Rydberg blockade on a 29-site patch of the maple-leaf lattice, at detuning Δ = 1

29 atoms sit on a triangular grid of spacing 1 (dots are empty):
 .   .   1   .   2   .
   .   3   4   5   6   .
 .   7   8   9  10   .
  11  12   .  13  14  15
 .  16  17  18  19  20
  21  22  23  24   .   .
25  26   .  27  28   .
   .   .   .  29   .   .
A radius of 1.9 blockades 102 pairs. No such pair may be doubly excited. In units of half the Rabi frequency, H = −Σ σˣᵢ − Δk on the allowed configurations, where k counts excited atoms and Δ = 1. Bound the lowest energy E₀.

Bounds, including those on Hψ/ψ, ⟨k⟩ and the cliques' levels, are rounded outwards (lower ones down, upper ones up). Widths come from the printed bounds.

Keeping the blockade only inside the cliques {1,3,4,8}, {2,5,6,10}, {7,11,12,16}, {9,13,14,18}, {15,19,20}, {17,23}, {21,22,25,26}, {24,27,28,29} enlarges the space, which can only lower the energy. Each clique is then a superatom whose drive grows as √size, with lowest level −(1 + √(1 + 4×4))/2 > −2.562, −(1 + √(1 + 4×3))/2 > −2.303 and −(1 + √(1 + 4×2))/2 = −2, so E₀ ≥ −6×2.562 − 2.303 − 2 = −19.675.

Off-diagonal elements are ≤ 0, so E₀ ≥ min Hψ/ψ for any ψ > 0 (Barta). The N(k) configurations with k excitations leave at most F(k) atoms free to be excited. Take ψ = 0.68ᵏ. Then Hψ/ψ (last column) is lowest for an excited set that leaves the most free:
k | N | such a set | its free atoms | F | −k/0.68 − k − 0.68F ≥
0 | 1 | {} | {1…29} | 29 | −19.72
1 | 29 | {25} | {1…20,23,24,27,28,29} | 25 | −19.48
2 | 304 | {1,2} | {7,9,11…29} | 21 | −19.23
3 | 1473 | {1,2,7} | {9,13,14,15,17…29} | 17 | −18.98
4 | 3531 | {1,2,7,9} | {15,17,19…29} | 13 | −18.73
5 | 4186 | {1,2,7,9,15} | {17,21…29} | 10 | −19.16
6 | 2339 | {1,2,7,9,15,25} | {17,23,24,27,28,29} | 6 | −18.91
7 | 549 | {1,2,7,9,15,17,25} | {27,28,29} | 3 | −19.34
8 | 37 | {1,2,7,9,15,17,25,27} | {} | 0 | −19.77
So this ψ gives E₀ ≥ −19.77. From above, ψ = 0.7ᵏ weights the rows by N×0.49ᵏ ≈ 1, 14.2, 73.0, 173, 204, 118, 32.4, 3.72, 0.123. The unrounded weights give ⟨k⟩ ≥ 3.723, so E₀ ≤ −(1 + 2/0.7)⟨k⟩ ≤ −14.36.

Now let ψ be any function of k. Barta gives E₀ ≥ −19.02 if every ratio r(k) = ψ(k+1)/ψ(k) has F(k)r(k) ≤ 19.02 − k − k/r(k−1). Rounding each down:
  r(0) = 19.02/29 → 0.655
  r(1) = (19.02 − 1 − 1/0.655)/25 → 0.659
  r(2) = (19.02 − 2 − 2/0.659)/21 → 0.665
  r(3) = (19.02 − 3 − 3/0.665)/17 → 0.676
  r(4) = (19.02 − 4 − 4/0.676)/13 → 0.7
  r(5) = (19.02 − 5 − 5/0.7)/10 → 0.687
  r(6) = (19.02 − 6 − 6/0.687)/6 → 0.714
  r(7) = (19.02 − 7 − 7/0.714)/3 → 0.738
and finally 19.02 − 8 − 8/0.738 ≈ 0.18 ≥ 0. This is a tridiagonal eigenproblem with squared off-diagonals (k+1)F(k) = 29, 50, 63, 68, 65, 60, 42, 24. Rayleigh's upper bound replaces F(k) by its mean (k+1)N(k+1)/N(k), giving 29, 2²×304/29 ≈ 41.9, 3²×1473/304 ≈ 43.6, 4²×3531/1473 ≈ 38.4, 5²×4186/3531 ≈ 29.6, 6²×2339/4186 ≈ 20.1, 7²×549/2339 ≈ 11.5, 8²×37/549 ≈ 4.31.

Barta's and Rayleigh's bounds, each optimized separately, with parameters counted after symmetry and widths relative to the 7.3823 that driving provably gains below −8:
  ψ(k), from the two tridiagonal eigenvalues (8 parameters): [−19.0104, −14.4614], 62%
  a factor per excited atom (29 parameters, 0.5 s): [−18.9008, −15.2252], 50%
  × a function of k (36 parameters, 0.4 s): [−17.5255, −15.2473], 31%
  × a factor per free atom (63 parameters, 3 s): [−16.1188, −15.3574], 10%
  eigenvector (all 12,449 configurations): [−15.3824, −15.3823]

Elsewhere ψ(k) gives [−6.01, −5.37] at Δ = −4, [−14.66, −11.33] at Δ = 0, [−24.37, −19.12] at Δ = 2 and [−161.20, −160.21] at Δ = 20. For large Δ the ends approach −8Δ − 24/Δ and −8Δ − 4.31/Δ.